Temple's bound by hand for the lowest Pᵉ level of charges −1, −2, +7 with masses 5, 1, ∞

Particles 1, 2 and 3 have charges −1, −2, +7 and masses 5, 1, ∞, and move in continuous space. With ħ = 1,
H = p₁²/10 + p₂²/2 − 7/r₁ − 14/r₂ + 2/r₁₂,
where r₁ and r₂ are measured from particle 3.
The Pᵉ sector has L = 1 and even parity. It has no s orbitals, so its continuum starts at E∞ = −30.625, the 2p energy of the pair (1, 3). Enclose its lowest level E₁ with a single exponential, relative to the binding energy B = E∞ − E₁.

Bounds are rounded outwards (lower ones down, upper ones up). Gaps and the final percentages come from the printed numbers.

The next level. Removing the positive term 2/r₁₂ lowers the first levels to −55.125 (2p2p), −41.5138… (2p3p) and −343/9 (3p2p). On 2p2p and 2p3p, r₁₂ has the matrix D ≈ [0.38878, −0.11925; −0.11925, 0.90735], and by Cauchy–Schwarz 1/r₁₂ is at least the operator that is D⁻¹ on them and 0 elsewhere (Bazley's projection). Adding 2D⁻¹ to their energies gives [−49.7646, 0.7045; 0.7045, −39.2170], with eigenvalues −49.811 and −39.170. 3p2p and the higher states stay put, so, rounding down, E₂ ≥ −39.18. With no level in between, (H − E₁)(H + 39.18) ≥ 0, which is Temple's E₁ ≥ ⟨H⟩ − σ²/(−39.18 − ⟨H⟩) for a state with ⟨H⟩ < −39.18 and variance σ².

An uncorrelated function. Take φ = A exp(−17.5r₁ − 6.5r₂), with wⱼ = xⱼ + iyⱼ, A = w₁z₂ − z₁w₂ and θᵢ the angle at particle i:
Hφ/φ = −51.75 − 1/r₂ + 2/r₁₂.
Here ⟨1/r₂⟩ = 3.25 and ⟨1/r₁₂⟩ ≈ 2.930205, so ⟨H⟩ ≈ −51.75000 − 3.25000 + 5.86041 = −49.13959, which rounds up to −49.1395. Also ⟨1/r₁₂²⟩ ≈ 10.92768, ⟨1/r₂²⟩ = 169/12 and ⟨1/(r₂r₁₂)⟩ ≈ 11.69682. The covariances of 1/r₂ and 1/r₁₂ are
[3.521, 2.174; 2.174, 2.342].
Weighted by the coefficients in Hφ/φ, the diagonal gives 3.52 + 9.37 and the cross terms −8.70, so σ² ≈ 4.19. Subtracting 4.19/9.9595 gives −49.561 ≤ E₁ ≤ −49.1395.

A correlated function. Take φ = A exp(−17.5r₁ − 7r₂ + 0.6r₁₂):
Hφ/φ = −55.341 + 0.56/r₁₂ + 2.1 cos θ₁ + 4.2 cos θ₂.
Here ⟨1/r₁₂⟩ ≈ 2.86114, ⟨cos θ₁⟩ ≈ 0.361273 and ⟨cos θ₂⟩ ≈ 0.903183, so ⟨H⟩ ≈ −55.34100 + 1.60224 + 0.75867 + 3.79337 = −49.18672, which rounds up to −49.1867. The covariances of 1/r₁₂, cos θ₁ and cos θ₂ are
[2.20, −0.0456, −0.114; −0.0456, 0.174, −0.0130; −0.114, −0.0130, 0.0208].
Weighted by the coefficients in Hφ/φ, the diagonal gives 0.690 + 0.767 + 0.367 and the cross terms −0.873, so σ² ≈ 0.951. Subtracting 0.951/10.0067 gives −49.2818 ≤ E₁ ≤ −49.1867.

For scale, a separate calculation with 91 Hylleraas terms gives −49.220082 ≤ E₁ ≤ −49.220047, whose upper end gives B ≈ 18.6. These are several choices of exp(−αr₁ − βr₂ + γr₁₂), some tuned on a coarse grid:
choice | α, β, γ | E₁ ≤ | σ² | E₁ ≥ | gap/B
hydrogenic | 17.5, 7, 0 | −48.8963 | 10.43 | −49.970 | 0.058
tuned for ⟨H⟩ at γ = 0 | 17.5, 6, 0 | −49.1458 | 4.75 | −49.623 | 0.026
tuned for Temple at γ = 0 | 17.5, 6.5, 0 | −49.1395 | 4.19 | −49.561 | 0.023
tuned for ⟨H⟩ | 17.5, 6.5, 0.35 | −49.2066 | 1.124 | −49.3188 | 0.0060
tuned for Temple | 17.5, 7, 0.6 | −49.1867 | 0.951 | −49.2818 | 0.0051
exact cusps | 17.5, 7, 5/6 | −49.1833 | 1.717 | −49.3550 | 0.0092

One more term, ψ = (1 + t f) A exp(−17.5r₁ − 7r₂ + 0.6r₁₂), with t chosen for the lower bound:
f | t | E₁ ≤ | σ² | E₁ ≥ | gap/B
r₁₂² | −0.1 | −49.1705 | 1.056 | −49.2763 | 0.0057
r₁r₂ cos θ₃ | 0.59 | −49.1951 | 0.574 | −49.2525 | 0.0031
(r₁ − r₂)² | 0.11 | −49.19635 | 0.823 | −49.2786 | 0.0044
r₂ | 0.12 | −49.2027 | 0.672 | −49.2698 | 0.0036
r₂² | 0.37 | −49.2023 | 0.648 | −49.2670 | 0.0035
(r₁₂ − r₂) | −0.096 | −49.1918 | 0.801 | −49.2719 | 0.0043
The table leaves out f = r₁₂, r₁r₂ and r₁, each of which removes under 3% of the lower bound's error. For f = r₁r₂ cos θ₃, in Lehmann's form, E₁ ≥ −39.18 + ‖(H + 39.18)ψ‖²/⟨ψ|H + 39.18|ψ⟩ ≈ −39.18 − (101.086 − 1.09327t + 0.622333t²)/(10.0067 − 0.0100766t − 0.0213353t²), which at t = 0.59 is at least −49.2525.

Measured from −49.220047, that function's upper bound is 0.13% of B higher and its lower bound 0.17% lower, against 32% without repulsion. Bazley's small matrix itself gives E₁ ≥ −49.82, which is 3.2% lower.